Random springs in a harmonic edge-centred honeycomb lattice: the zero-point energy

Atoms of mass 1 (A) and 1/4 (B) on the infinite edge-centred honeycomb lattice (A sites at the corners of hexagons and B sites on their edges) have one displacement x each. An A site (2/5 of all) has 3 neighbours, and a B site has 2 neighbours. A bond costs ½K(x_i − x_j)², with K = 1. Independently, with probability 1/3, each bond has its stiffness multiplied by 9.
Bound the quantum ground-state energy per atom, e, with ħ = 1.

Bounds and ranges, including those in percent, are rounded outwards (lower ends down, upper ends up). Gaps and other percentages come from the printed bounds.

Let ξ = 1 or 9 be the factor on a bond's stiffness, so that ξ_k = ⟨ξᵏ⟩ = 11/3, 83/3, 731/3, 6563/3, 59051/3. With D the force-constant matrix in mass-weighted coordinates, e = ½ tr √D per atom. This is 1.1186 to 1.1187 if every ξ = 1, and 3.3558 to 3.3561 if every ξ = 9. It is jointly concave in the ξ's and, as a trace norm, jointly convex in their square roots. By Jensen's inequality, the uniform crystal with ξ = 11/3 gives e ≤ 2.143, and that with ξ = 25/9 = ⟨√ξ⟩² gives e ≥ 1.864. The latter is also the energy of two pure domains, up to rounding.

At most μ₀ = 1 mode per atom can have ω > 0. The moments μ_k = tr Dᵏ per atom are sums over closed walks on the springs. Staying on one has the weight K(1/m_i + 1/m_j), and stepping to another at the same atom ±K/m. Using one bond j times brings a factor ξ_j:
μ₁ = 6ξ₁ = 22
μ₂ = 30ξ₂ + 21.6ξ₁² = 1120.4
μ₃ = 150ξ₃ + 324ξ₁ξ₂ + 2.4ξ₁³ = 3129134/45
μ₄ = 750ξ₄ + 2160ξ₁ξ₃ + 1389.6ξ₂² + 206.4ξ₁²ξ₂ = 211996114/45
μ₅ = 3750ξ₅ + 13500ξ₁ξ₄ + 21240ξ₂ξ₃ + 2280ξ₁²ξ₃ + 2292ξ₁ξ₂² + 192ξ₁³ξ₂ = 9165295330/27

Now 2e sums ω over the modes, and μ_k sums ω²ᵏ. By Hölder's inequality, e ≤ ½√(μ₀μ₁) ≤ 2.3453 and e ≥ ½√(μ₁³/μ₂) ≥ 1.5414. Polynomials that are nonnegative for ω ≥ 0 and have no odd power beyond ω, summed over the modes, do better:
(ω − 3)²(ω − 8)²(ω² + 22ω + 145) = ω⁶ − 170ω⁴ + 13465ω² − 63888ω + 83520 ≥ 0, so 127776e ≤ 83520μ₀ + 13465μ₁ − 170μ₂ + μ₃, or e ≤ 2.0256.
ω(ω − 5)²(ω − 8)²(209ω³ + 5434ω² + 50441ω + 175760) = 209ω⁸ − 38802ω⁶ + 2673089ω⁴ − 102084800ω² + 281216000ω ≥ 0, so 562432000e ≥ 102084800μ₁ − 2673089μ₂ + 38802μ₃ − 209μ₄, or e ≥ 1.7148.

Such polynomials with n double roots need the moments up to μ_2n, and the best roots are Gauss nodes. The moments are exact, from an expansion in the fluctuations of ξ with the listed number of terms.
n | μ_2n/μ_(2n−1) | terms | e ≥ | e ≤ | gap/upper bound | seconds from n − 1 to n
2 | 67.7 | 79 | 1.722 | 2.020 | 15% | 0.002
3 | 75.5 | 300 | 1.852 | 1.969 | 5.9% | 0.003
4 | 79.9 | 1078 | 1.869 | 1.950 | 4.2% | 0.006
5 | 82.1 | 3740 | 1.882 | 1.937 | 2.8% | 0.01
6 | 83.2 | 12739 | 1.9027 | 1.9326 | 1.5% | 0.05
8 | 84.2 | 143517 | 1.9125 | 1.9296 | 0.89% | 0.6
10 | 84.9 | 1589636 | 1.9174 | 1.9280 | 0.55% | 8
In all, 1.9174 ≤ e ≤ 1.9280.

The random mixture lies 2.8% to 3.5% above two pure domains. At other probabilities, with n = 9:
probability | μ₁ | μ₂ | e ≥ | e ≤ | excess over domains
0.1 | 10.8 | 339.984 | 1.3559 | 1.3688 | 1.0% to 2.0%
0.25 | 18 | 824.4 | 1.7189 | 1.7318 | 2.4% to 3.3%
0.5 | 30 | 1770 | 2.3012 | 2.3123 | 2.8% to 3.4%
0.75 | 42 | 2888.4 | 2.8494 | 2.8573 | 1.8% to 2.2%
0.9 | 49.2 | 3642.384 | 3.1578 | 3.1632 | 0.8% to 1.0%